Contact forces on a line: energy bounds for AAAABB with masses 1 : 1

Particles on a continuous line, at zero total momentum, have H = Σpᵢ²/2mᵢ − Σgᵢⱼ δ(xᵢ − xⱼ), with ħ = 1, masses m_A = 1 and m_B = 1, and couplings g_AA = 1, g_AB = 4 and g_BB = 0. Like particles are bosons. Bound the bottom E of the spectrum of AAAABB, and test its stability.

Bounds given as decimals are rounded outwards (lower ones down, upper ones up), and decimal values of ε down. Percentages come from the printed numbers.

Pairs. If the kinetic energy is shared out as Σaᵢⱼpᵢⱼ², with pᵢⱼ conjugate to xᵢ − xⱼ, each attractive pair contributes at least −g²/4a. With μ the reduced mass, the naive a = 1/(10μ) drops the pairs' overall motion, and Hall and Post's a = (mᵢ + mⱼ)/(2μΣm) does not. Their optimized version also mixes spectators' momenta into each pᵢⱼ (particles are numbered alphabetically). Percentages are gaps to the best upper bound, relative to its size.
The attractive pairs AA and AB get a = (1/5, 1/5) and E ≥ 6 × (−5/4) + 8 × (−20) = −335/2 (180%), or a = (1/3, 1/3) and E ≥ 6 × (−3/4) + 8 × (−12) = −201/2 (68%). With p₁₂ = (p₁ − p₂)/2 and p₁₅ = (p₁ − p₅)/2 − (1/11)(p₂ + p₃ + p₄), the shares can be a = (0.15226, 0.49794), rounded down, and E ≥ −74.12 (24%).

Orderings. Cut space into the orderings of the particles, and split each contact's g into shares y and y′ for the two orderings that meet there. In one ordering, give the particles numbers u that step up by y from left to right. Completing the squares |∂ᵢΨ + 2mᵢuᵢΨ|², with Σmu shifted to 0, absorbs those shares and leaves the energy ε = −2[Σmu² − (Σmu)²/Σm], so E ≥ min ε. One choice is y = g/2. Another is Barta's, 2mᵢuᵢ = −∂ᵢ ln ψ for ψ = exp(−Σκᵢⱼ|xᵢ − xⱼ|) with κ = μg, and then ε is ψ's local energy. Mirror images are counted together.
Here κ = 1/2 (AA), 2 (AB) and 0 (BB).
ordering | ε for y = g/2 | 2mu from ψ | its ε
AAAABB | −68/3 | −11/2, −9/2, −7/2, −5/2, 8, 8 | −197/2
AAABAB | −311/4 | −11/2, −9/2, −7/2, 4, 3/2, 8 | −145/2
AAABBA | −437/12 | −11/2, −9/2, −7/2, 4, 4, 11/2 | −125/2
AABAAB | −299/4 | −11/2, −9/2, 0, 1/2, 3/2, 8 | −117/2
AABABA | −455/4 | −11/2, −9/2, 0, 1/2, 4, 11/2 | −97/2
AABBAA | −41 | −11/2, −9/2, 0, 0, 9/2, 11/2 | −101/2
ABAAAB | −239/4 | −11/2, −4, −1/2, 1/2, 3/2, 8 | −113/2
ABAABA | −371/4 | −11/2, −4, −1/2, 1/2, 4, 11/2 | −93/2
BAAAAB | −131/4 | −8, −3/2, −1/2, 1/2, 3/2, 8 | −133/2
Halving is limited by AABABA, where u = (0, 1/2, 5/2, 9/2, 13/2, 17/2) and E ≥ −2[565/4 − (45/2)²/6] = −455/4 (90%). Barta's choice is limited by AAAABB, and gives E ≥ −197/2 (65%).

Best shares. Maximizing min ε, with y + y′ ≥ g at each contact, is a convex problem, whose solution is rounded here. The last column compares its multipliers with the orderings' probabilities in the best one-term trial state, each rounded so that they add up to 1.
ordering | y | ε | probability
AAAABB | 0.5, 0.5, 0.5, 3.91, 0 | −60.41 | 0.100 / 0.080
AAABAB | 0.5, 0.5, 2.83, 0.09, 2.31 | −60.32 | 0.124 / 0.113
AAABBA | 0.5, 0.5, 3.24, 0, 1.69 | −60.37 | 0.139 / 0.145
AABAAB | 0.5, 1.86, 1.17, 0.5, 2.62 | −60.36 | 0.137 / 0.133
AABABA | 0.5, 2.15, 0.76, 1.52, 1.38 | −60.43 | 0.156 / 0.171
AABBAA | 0.5, 2.48, 0, 2.48, 0.5 | −60.13 | 0.075 / 0.085
ABAAAB | 0.95, 2.14, 0.5, 0.5, 2.84 | −60.25 | 0.135 / 0.134
ABAABA | 1.16, 1.85, 0.5, 1.85, 1.16 | −60.41 | 0.079 / 0.087
BAAAAB | 3.05, 0.5, 0.5, 0.5, 3.05 | −60.26 | 0.055 / 0.052
So E ≥ −60.43, and with six decimals in y, E ≥ −60.34 (0.92%, 0.1 s).

Upper bounds. The state exp(−Σ c × gap between neighbours) is continuous if each rate c depends only on the two groups that the gap separates, and an ordering then has weight Π1/c, as does its mirror image.
Barta's ψ has c = 11/2 (A|AAABB), 8 (B|AAAAB), 10 (AA|AABB), 19/2 (AB|AAAB), 16 (BB|AAAA), 27/2 (AAA|ABB) and 10 (AAB|AAB), and the weighted mean of its ε gives E ≤ −59.00. Rates (5.9, 7.6, 10, 9.9, 14, 13, 11) give −59.45, and a sum of six such terms gives −59.79 (6.9 s).

Result. The same method bounds the fragments, whose energies are the break-up thresholds. For the whole cluster, −60.34 ≤ E ≤ −59.79. The thresholds obey E(AAABB) ≥ −39.07, E(AAAAB) ≥ −27.70, E(AABB) + E(AA) ≥ −22.05 and E(AAAB) + E(AB) ≥ −21.67, and the rest are no lower than the last, so AAAABB is stable by at least 20.